Sums of squares for the chain of ℤ₂ matter and link spins

Each cell n ∈ ℤ has two spins ½, with Pauli matrices (Xₙ, Yₙ, Zₙ) and (X′ₙ, Y′ₙ, Z′ₙ), and

H = Σₙ [−XₙZ′ₙXₙ₊₁ − 1.5 Zₙ − X′ₙ − 0.75 Z′ₙ].

Bound the ground-state energy per cell, e, by writing H as a constant plus squares.

Bounds are rounded outwards (lower ones down, upper ones up), but values after ≈ are rounded to the nearest. Gaps come from the printed numbers.

Term by term, e ≥ −4.25. Anticommuting terms do better: (−X₁Z′₁X₂ − 1.5Z₁)² = 3.25 and (−X′₁ − 0.75Z′₁)² = 1.5625, so e ≥ −√3.25 − 1.25 ≥ −3.053.

A square A†A has a nonnegative mean, and a Pauli string's lies in [−1, 1]. Write ≃ for equality once summed over translates.
A = 10 − 3Z₁ − 5X′₁ − 3Z′₁ − iZ₁Y′₁ − 3X₁Z′₁X₂ has A†A = 153 − 60Z₁ − 100X′₁ − 60Z′₁ + 36Z₁X′₁ + 8Z₁Z′₁ + 18X₁X₂ − 60X₁Z′₁X₂.
B = 5 − 3Z₂ − iY′₂ − 2Z₂X′₂ − X₁X₂ − X₁Z′₁X₂ has B†B = 41 + 2Z′₁ − 30Z₂ + 12X′₂ − 20Z₂X′₂ − 4Z₂Z′₂ − 10X₁X₂ − 10X₁Z′₁X₂ ≃ 41 − 30Z₁ + 12X′₁ + 2Z′₁ − 20Z₁X′₁ − 4Z₁Z′₁ − 10X₁X₂ − 10X₁Z′₁X₂.
The summand of H is then ≃ (5/392) A†A + (9/392) B†B − 81/28 − (9/196) Z₁ − (3/98) Z′₁ − (1/98) Z₁Z′₁ − (1/196) X₁Z′₁X₂, so e ≥ −81/28 − 9/196 − 3/98 − 1/98 − 1/196 = −585/196 ≈ −2.9847.

A better choice:
C = Z₂ − 6X′₁Z₂ − 9iY′₁Z₂ + 7Z′₁Z₂ − 2iX₁Y₂ has C†C = 171 − 138X′₁ − 94Z′₁ − 4X₁X₂ + 24X₁X′₁X₂ − 28X₁Z′₁X₂.
D = 12 − 7Z₂ − 4X′₁Z₂ − 3Z′₁Z₂ + 3iX₁Y₂ − 4X₂Z′₂X₃ has D†D = 243 + 56X′₁ + 42Z′₁ − 168Z₂ − 96X′₁Z₂ − 72Z′₁Z₂ − 42X₁X₂ − 24X₁X′₁X₂ − 18X₁Z′₁X₂ − 96X₂Z′₂X₃ + 24X₁Z₂Z′₂X₃ ≃ 243 − 168Z₁ + 56X′₁ + 42Z′₁ − 96X′₁Z₂ − 72Z′₁Z₂ − 42X₁X₂ − 24X₁X′₁X₂ − 114X₁Z′₁X₂ + 24X₁Z₂Z′₂X₃.
E = 10 − 5X′₂ − 4Z′₂ − 4Z₃ − 2iX₁Y₂ + 2iY₁X₂ − 3X₂Z′₂X₃ has E†E = 174 − 100X′₂ − 80Z′₂ − 80Z₃ + 40X′₂Z₃ + 32Z′₂Z₃ − 8Z₁Z₂ + 24X₂X₃ − 60X₂Z′₂X₃ − 12X₁Z₂Z′₂X₃ ≃ 174 − 80Z₁ − 100X′₁ − 80Z′₁ + 40X′₁Z₂ + 32Z′₁Z₂ + 24X₁X₂ − 8Z₁Z₂ − 60X₁Z′₁X₂ − 12X₁Z₂Z′₂X₃.
F = 7 − 5Z₂ − 2Z₃ + iX₁Y₂ − 2X₂Z′₂X₃ has F†F = 83 − 70Z₂ − 28Z₃ − 10X₁X₂ + 20Z₂Z₃ − 28X₂Z′₂X₃ + 4X₁Z₂Z′₂X₃ ≃ 83 − 98Z₁ − 10X₁X₂ + 20Z₁Z₂ − 28X₁Z′₁X₂ + 4X₁Z₂Z′₂X₃.
The summand of H is then ≃ 0.00295 C†C + 0.00315 D†D + 0.00756 E†E + 0.0037 F†F − 2.89244 − 0.0034 Z₁ − 0.0133 X′₁ − 0.0002 Z′₁ − 0.01512 Z′₁Z₂ − 0.00034 X₁X₂ − 0.01352 Z₁Z₂ + 0.0048 X₁X′₁X₂ − 0.0011 X₁Z′₁X₂ + 0.00032 X₁Z₂Z′₂X₃, so e ≥ −2.94454, after subtracting the sizes of the leftover strings.

Matrix-product states of bond dimension χ give e ≤ −2.8866 (χ = 2) and −2.88675 (χ = 4 to 32). From its unrounded means, the best has ⟨C†C⟩ = 0.26, ⟨D†D⟩ = 3.08, ⟨E†E⟩ = 3.32 and ⟨F†F⟩ = 1.24. With their weights these contribute 0.0008 + 0.0097 + 0.0251 + 0.0046 = 0.0402 to its excess of about 0.0578 over −2.94454, and the leftover strings the rest. The best product state found has −2.75000, which puts the correlation energy at about 0.13675. Gaps to −2.88675 below are fractions of that.

A semidefinite program finds the best squares built from all strings, of limited length, in a window of sites (ordered 1, 1′, 2, …), with leftover terms of H bounded by their size:

most factors | most sites spanned | window | strings | e ≥ | gap | time
1 | 1 | 4 | 13 | −3.75001 | 631% | 0.01 s
1 | 1 | 12 | 37 | −3.75001 | 631% | 0.02 s
2 | 2 | 4 | 40 | −2.946 | 43% | 0.02 s
2 | 2 | 10 | 112 | −2.8889 | 1.6% | 0.1 s
2 | 3 | 6 | 100 | −2.899 | 9.0% | 0.08 s
3 | 3 | 4 | 112 | −2.946 | 43% | 0.05 s
3 | 3 | 6 | 208 | −2.899 | 9.0% | 0.5 s
2 | 3 | 10 | 184 | −2.88769 | 0.69% | 0.8 s
3 | 4 | 6 | 397 | −2.899 | 9.0% | 2 s

So −2.88769 ≤ e ≤ −2.88675. The lower bound comes from the row (2, 3, 10), by a separate certificate that is not printed. The row (2, 2, 10) falls from −2.8889 to −2.8900 when the squares may not use Xₙ anywhere, −2.8894 without YₙX′ₙ, −2.8893 without XₙY′ₙ, −2.8893 without XₙX′ₙ, −2.8893 without X′ₙYₙ₊₁, −2.8893 without X′ₙXₙ₊₁, −2.8891 without XₙZ′ₙ and −2.8891 without Z′ₙXₙ₊₁. Other strings, which it uses no more than these, were not tested.

uncertified mean | best row's optimum | trial state
XₙZ′ₙXₙ₊₁ | 0.281 | 0.277
Zₙ | 0.920 | 0.922
X′ₙ | 0.758 | 0.760
Z′ₙ | 0.625 | 0.622
X′ₙZₙ₊₁ | 0.747 | 0.750
Z′ₙZₙ₊₁ | 0.565 | 0.564
XₙXₙ₊₁ | 0.219 | 0.211
ZₙZₙ₊₁ | 0.916 | 0.919
XₙX′ₙXₙ₊₁ | 0.057 | 0.051